Ising model on the breathing kagome lattice, with J₁, J₂, J₃, J₄′ and h

The infinite breathing kagome lattice has sites (0,0), (2,0), (0,2), repeated with periods (5,0) and (0,5), with metric R² = x² + xy + y². Each site has a spin σ = ±1, and H = Σ J σᵢσⱼ − Σ h σᵢ, counting each pair once, with couplings labelled by symmetry class.

class | R² | example | pairs per site
1 | 4 | (0,0) to (2,0) | 1
2 | 9 | (−3,0) to (0,0) | 1
3 | 19 | (−3,0) to (0,2) | 2
4′ | 25 | (0,2) to (5,2) | 1

Bound the ground-state energy per site, E₀, for (J₁, J₂, J₃, J₄′, h) = (−4, −3, 2, 4, 1), (−4, 1, 1, 1, 3), (3, 2, 1, 2, 1), (10, 2, 1, 5, 11), (3, −1, 1, 1, 3) and (8, −2, −1, −2, 4).

With spatial averages M = ⟨σ⟩ and C = ⟨σᵢσⱼ⟩, the energy per site is E = J₁C₁ + J₂C₂ + 2J₃C₃ + J₄′C₄′ − hM. An inequality that holds in every state of a small cluster can be averaged over all the cluster's symmetry images. That makes it a linear constraint on these moments in any configuration, periodic or not. Below, a, b, c, … are the values on a cluster's sites, in order, and brackets give the classes of their pairs. Each step adds a constraint that the last optimum violates, and minimizes E again. The steps were picked from a wider search, with the final certificate known.

For (−4, −3, 2, 4, 1), E = −M − 4C₁ − 3C₂ + 4C₃ + 4C₄′. Term by term, E ≥ −16 at the moments (M, C₁, C₂, C₃, C₄′) = (1, 1, 1, −1, −1).
On the pair a (0,2), b (5,2) [in class 4′], L₁ = ⟨(1−a)(1−b)⟩ = 1 − 2M + C₄′ ≥ 0. It was −2 at the last optimum; now linear programming gives E ≥ −15 at (0, 1, 1, −1, −1).
On the triangle a (−3,0), b (0,0), c (0,2) [bc in class 1; ab in 2; ac in 3], ⟨(a−b+c)²⟩ = 3 − 2C₁ − 2C₂ + 2C₃ ≥ 1, as the sum is odd, so L₂ = 1 − C₁ − C₂ + C₃ ≥ 0. It was −2; now E ≥ −9 at (0, 1, −1, −1, −1).
On (5,0), (0,2), (2,5) [all pairs in class 3], (a+b+c)² ≥ 1 gives L₃ = 1 + 3C₃ ≥ 0. It was −2; now E ≥ −25/3 at (0, 1, −1/3, −1/3, −1).
On (0,0), (−5,2), (0,2) [ac in 1; ab in 3; bc in 4′], (b+c−a)² ≥ 1 gives L₄ = 1 − C₁ − C₃ + C₄′ ≥ 0. It was −2/3; now E ≥ −23/3 at (0, 1/3, 1/3, −1/3, −1).
The certificate is E + 23/3 = (1/2)L₁ + 3L₂ + (2/3)L₃ + L₄ + (5/2)(1 + C₄′), in which no term is negative. From above, a search of periodic cells suggests σ = −1 only at (5,−3), (0,0), (2,0), (0,2), (−3,5), (0,5), with periods (10,0), (0,10) (12-site cell). Per cell 4 of 12, 4 of 12, 16 of 24 and 12 of 12 pairs are antiparallel, which matches the optimum, so E₀ = −23/3.
Relative to the ordering energy (a uniformly random configuration’s energy minus this one’s), 23/3, the gap went 109%, 96%, 17%, 8.7%, 0, and dropping one constraint reopens it to 13% (L₁), 30% (L₂), 17% (L₃) or 8.7% (L₄). For general couplings the multipliers are h/2 on L₁, −J₂ on L₂, (2J₂ + 2J₃ − J₁)/3 on L₃, J₂ − J₁ on L₄ and (2J₁ − 2J₂ + 2J₄′ − h)/2 on (1 + C₄′). Varying J₃ alone, the proof holds for J₃ ≥ 1.

For (−4, 1, 1, 1, 3), E = −3M − 4C₁ + C₂ + 2C₃ + C₄′. With L₁ to L₄, E ≥ −23/3 at (1, 1, −1, −1/3, 1).
On (−3,0), (0,2) [in class 3], L₅ = ⟨(1−a)(1−b)⟩ = 1 − 2M + C₃ ≥ 0. It was −4/3; now E ≥ −7 at (1/3, 1, −1, −1/3, −1/3).
On (−3,0), (0,0) [in class 2], L₆ = ⟨(1−a)(1−b)⟩ = 1 − 2M + C₂ ≥ 0. It was −2/3; now E ≥ −19/3 at (1/3, 1, −1/3, −1/3, −1/3).
The certificate is E + 19/3 = (1/2)L₁ + (5/6)L₃ + (1/2)L₄ + L₆ + (7/2)(1 − C₁). Take σ = −1 only where x − y ≡ 0, 2, 13 mod 15 (9-site cell). Per cell 0 of 9, 6 of 9, 12 of 18 and 6 of 9 pairs are antiparallel, which matches the optimum, so E₀ = −19/3.
Relative to the ordering energy, 19/3, the gap went 21%, 11%, 0, and dropping one constraint reopens it to 26% (L₃), 5.3% (L₄) or 11% (L₆). Dropping just L₁ costs nothing. The simpler choice of σ = +1 everywhere has moments (1, 1, 1, 1, 1), so the certificate's nonzero term is L₃ = 4, and it lies (5/6)·4 = 10/3 above the lower bound.

For (3, 2, 1, 2, 1), E = −M + 3C₁ + 2C₂ + 2C₃ + 2C₄′. With L₁ to L₆, E ≥ −23/3 at (0, −1, −1, −1/3, −1).
On the sites of L₄, (a+b+c)² ≥ 1 gives L₇ = 1 + C₁ + C₃ + C₄′ ≥ 0. It was −4/3; now E ≥ −5 at (0, −1, −1, −1/3, 1/3).
On (0,−3), (−3,0), (0,0) [all pairs in class 2], (a+b+c)² ≥ 1 gives L₈ = 1 + 3C₂ ≥ 0. It was −2; now E ≥ −4 at (1/3, −1, −1/3, −1/3, 1/3).
On (0,0), (2,0), (0,2) [all pairs in class 1], (a+b+c)² ≥ 1 gives L₉ = 1 + 3C₁ ≥ 0. It was −2; now E ≥ −10/3 at (1/3, −1/3, −1/3, −1/3, −1/3).
On a (2,0), b (0,2), c (5,2), d (2,5) [ab in 1; cd in 2; ac, bd in 3; ad, bc in 4′], ⟨(a+b+c+d−1)²⟩ = 5 − 8M + 2C₁ + 2C₂ + 4C₃ + 4C₄′ ≥ 1, so L₁₀ = 2 − 4M + C₁ + C₂ + 2C₃ + 2C₄′ ≥ 0. It was −4/3; now E ≥ −3 at (0, −1/3, −1/3, −1/3, −1/3).
The certificate is E + 3 = (3/2)L₇ + (7/12)L₈ + (5/12)L₉ + (1/4)L₁₀. Take σ = −1 only at (5,−3), (−3,0), (0,0), (0,2), (0,5), (2,5), with periods (10,0), (0,10) (12-site cell). Per cell 8 of 12, 8 of 12, 8 of 24 and 12 of 12 pairs are antiparallel, and the moments are (0, −1/3, −1/3, 1/3, −1), so E₀ = −3.
Relative to the ordering energy, 3, the gap went 156%, 67%, 33%, 11%, 0, and dropping one constraint reopens it to 33% (L₇), 39% (L₈), 28% (L₉) or 11% (L₁₀). The simpler choice of σ = −1 only where 2x + y ≡ 0, 9 mod 10 (6-site cell) has moments (1/3, −1/3, −1/3, 1/3, −1/3), so the certificate's nonzero term is L₇ = 2/3, and it lies (3/2)·(2/3) = 1 above the lower bound.

For (10, 2, 1, 5, 11), E = −11M + 10C₁ + 2C₂ + 2C₃ + 5C₄′. With L₁ to L₁₀, E ≥ −26/3 at (1/3, −1/3, −1/3, 1/3, −1/3).
The certificate is E + 26/3 = 3L₁ + (1/2)L₆ + (1/6)L₈ + 3L₉ + L₁₀. Take σ = −1 only where 2x + y ≡ 0, 9 mod 10 (6-site cell). Per cell 4 of 6, 4 of 6, 4 of 12 and 4 of 6 pairs are antiparallel, which matches the optimum, so E₀ = −26/3.
Relative to the ordering energy, 26/3, dropping one constraint reopens the gap to 38% (L₁), 3.8% (L₆), 2.6% (L₈), 69% (L₉) or 15% (L₁₀). For general couplings the multipliers are J₄′ − 2J₃ on L₁, (h − 2J₄′)/2 on L₆, (2J₂ − 2J₃ + 2J₄′ − h)/6 on L₈, (J₁ − J₃)/3 on L₉ and J₃ on L₁₀. Varying h alone, the proof holds for 10 ≤ h ≤ 12. Below 10 the structure is beaten by σ = −1 only at (5,−3), (−3,0), (0,0), (0,2), (0,5), (2,5), with periods (10,0), (0,10) (12-site cell), with moments (0, −1/3, −1/3, 1/3, −1).

For (3, −1, 1, 1, 3), E = −3M + 3C₁ − C₂ + 2C₃ + C₄′. With L₁ to L₁₀, E ≥ −4 at (1/3, −1/3, 1, −1/3, −1/3).
The certificate is E + 4 = L₁ + (1/2)L₃ + (1/2)L₅ + L₉ + (1 − C₂). Take σ = −1 only where x − y ≡ 0 mod 3 (9-site cell). Per cell 6 of 9, 0 of 9, 12 of 18 and 6 of 9 pairs are antiparallel, which matches the optimum, so E₀ = −4.
Relative to the ordering energy, 4, dropping one constraint reopens the gap to 17% (L₅) or 38% (L₉). Dropping just L₁ or L₃ costs nothing. As C₄′ = −1/3 + L₁ + (1/3)L₃ − L₅, any configuration within ε of E₀ has −1/3 − 2ε ≤ C₄′ ≤ −1/3 + ε.

For (8, −2, −1, −2, 4), E = −4M + 8C₁ − 2C₂ − 2C₃ − 2C₄′. With L₁ to L₁₀, E ≥ −38/3 at (1, −1/3, 1, 1, 1).
On (0,0), (2,0) [in class 1], L₁₁ = ⟨(1−a)(1−b)⟩ = 1 − 2M + C₁ ≥ 0. It was −4/3; now E ≥ −10 at (1/3, −1/3, 1, 1, 1).
On the sites of L₂, (b+c−a)² ≥ 1 gives L₁₂ = 1 + C₁ − C₂ − C₃ ≥ 0. It was −4/3; now E ≥ −22/3 at (1/3, −1/3, 1, −1/3, 1).
On (2,0), (5,0), (0,5) [ab in 2; ac in 3; bc in 4′], (a−b+c)² ≥ 1 gives L₁₃ = 1 − C₂ + C₃ − C₄′ ≥ 0. It was −4/3, but (1/3, −1/3, 1/3, 1/3, 1) still reaches −22/3.
On the sites of L₄, (a−b+c)² ≥ 1 gives L₁₄ = 1 + C₁ − C₃ − C₄′ ≥ 0. It was −2/3; now E ≥ −58/9 at (1/3, −1/3, 5/9, 1/9, 5/9).
On a (0,−5), b (2,−5), c (0,−3), d (−5,0), e (−3,0), f (0,0), g (2,0), k (−5,2), l (0,2), add these lines, whose means follow the arrows:
  −2(c + e + f) − 3(a + b + d + g + k + l) → −24M
  6(ab + ac + bc + de + dk + ek + fg + fl + gl) → 54C₁
  −2(ce + cf + ef) → −6C₂
  −3(ae + bf + cd + cg + el + fk) → −18C₃
  −6(ad + bg + kl) → −18C₄′
Over 2⁹ states the least sum is −36, so L₁₅ = 6 − 4M + 9C₁ − C₂ − 3C₃ − 3C₄′ ≥ 0. It was −8/9; now E ≥ −6 at (1/3, −1/3, 2/3, 0, 1/3).
The certificate is E + 6 = (1/2)L₉ + L₁₁ + L₁₂ + (1/2)L₁₃ + (1/2)L₁₅. Take σ = −1 only at (0,−3), (5,−3), (−3,0), (0,0), with periods (10,0), (0,10) (12-site cell). Per cell 8 of 12, 2 of 12, 12 of 24 and 4 of 12 pairs are antiparallel, which matches the optimum, so E₀ = −6.
Relative to the ordering energy, 6, the gap went 111%, 67%, 22%, 22%, 7.4%, 0, and dropping one constraint reopens it to 7.4% (L₉), 4.4% (L₁₁), 7.4% (L₁₂), 7.4% (L₁₃) or 7.4% (L₁₅). As M = 1/3 + (1/6)L₉ − (1/2)L₁₁, any configuration within ε of E₀ has 1/3 − (1/2)ε ≤ M ≤ 1/3 + (1/3)ε.

The searches whose results were kept took 1 s.